The saturation field of the Kondo lattice model on the diamond lattice

Spin-½ electrons move on an infinite three-dimensional lattice with sites A and B in each cell. Each site i also has a localized spin ½, labelled i′. Each cell's bonds, with the far end's cell offset in brackets, are A–B, B–A(1,0,0), B–A(0,1,0), B–A(0,0,1). Each site has four bonds.

  H = −Σ_bonds t T_ij + Σ_sites J_K S_i·S_i′,

with T_ij = Σ_σ (c†_iσ c_jσ + h.c.), n_i = n_i↑ + n_i↓ and S_i the spin at i. Here t = 1 and J_K = 1.5. There is n = 1 electron per site. A field adds −ω times the total Sᶻ. What is the least ω = ω_c at which the state with all spins up is a ground state?

Bounds are rounded outwards (lower ones down, upper ones up), and Lanczos's values of Δ up. Percentages come from the printed bounds.

A lower bound on ω_c. The polarized state cannot hop, and is an eigenstate of H with energy 0.375 per site. If one flipped spin changes H by Δ, a dilute gas of them wins for ω < −Δ. Apply S⁻_A − S⁻_B, summed over the cells R with phase exp(ik·R) at k = (0, 0, 0). Lanczos's recursion from this state has the diagonal elements −0.75, −0.75, −0.75, −0.75, −0.75 and squared couplings 16.5625, 3072/265, 5408/265, 4505/338. Two vectors give Δ = −0.75 − √(0 + 16.5625) ≤ −4.8197, and further ones −6.0561, −7.0858 and −7.5747.
A larger basis has every configuration, up to translation, that H reaches in a few steps from a flip within one site. With 84 of them, the lowest Δ is about −7.086 at k = (0, 0, 0), −6.739 at (0, 0, π/2), −6.069 at (0, 0, π), −6.611 at (0, π/2, π/2), −5.278 at (0, π, π), −6.493 at (2π/3, 2π/3, 2π/3) and −5.213 at (π, π/2, −π/2). At k = (0, 0, 0) the proved bounds are:
steps | configurations | ω_c is at least
1 | 12 | 4.8197
2 | 36 | 6.0720
3 | 84 | 7.0858
4 | 168 | 7.5896
6 | 480 | 8.1349
7 | 728 | 8.2828
The flip can also fall apart. A hole at k = (0, 0, 0) changes H by at most −4.3750, and a distant down electron at k = (0, 0, 0) by at most −4.3750, so ω_c ≥ 8.75, which is better.

An upper bound. Spread the terms of one cell of H − ωSᶻ over equivalent places in a cluster operator h. The whole is then a positive sum of symmetric copies of h, so if all spins up is lowest in each, it is an exact ground state. The table has the least ω for which this was proved, with each type of term's total shared equally and with the shares optimized. All sites are equivalent. Sites are named by position, so B100 is site B of cell (1,0,0).
row | sites | bonds | equal weights | optimized | excess over 8.75 | seconds
(a) | A000 B000 | 1 | 8.786 | 8.786 | 0.41% | <0.1
(b) | A000 B000 A001 | 2 | 9.261 | 8.774 | 0.27% | <0.1
(c) | A000 B000 A001 A010 | 3 | 10.008 | 8.768 | 0.21% | 0.4

Row (a), with sites numbered from 1 as listed, has bonds 12. At ω = 8.79, take
  h = −4 T_12 + 3(S_1·S_1′ + S_2·S_2′)/2 − 17.58(Sᶻ_1 + Sᶻ_2)/2 − 17.58(Sᶻ_1′ + Sᶻ_2′)/2.
All spins up has −16.83. With Sᶻ lower by ½, 1, 3/2, … the lowest levels exceed that by about 0.02, 0.005, 7.64, 8.70, 16.43, 17.58, 26.39, 35.16. So ω_c ≤ 8.79. The table's 8.786 has a separate certificate, not shown, with less rounded coefficients.

Row (c) is best, and equal weights reach only 8.786. Result: 8.75 ≤ ω_c ≤ 8.768. So no larger complex can lie more than 0.018 per flip below the best of the trial states. The upper bound comes from row (c), by a separate certificate that is not shown.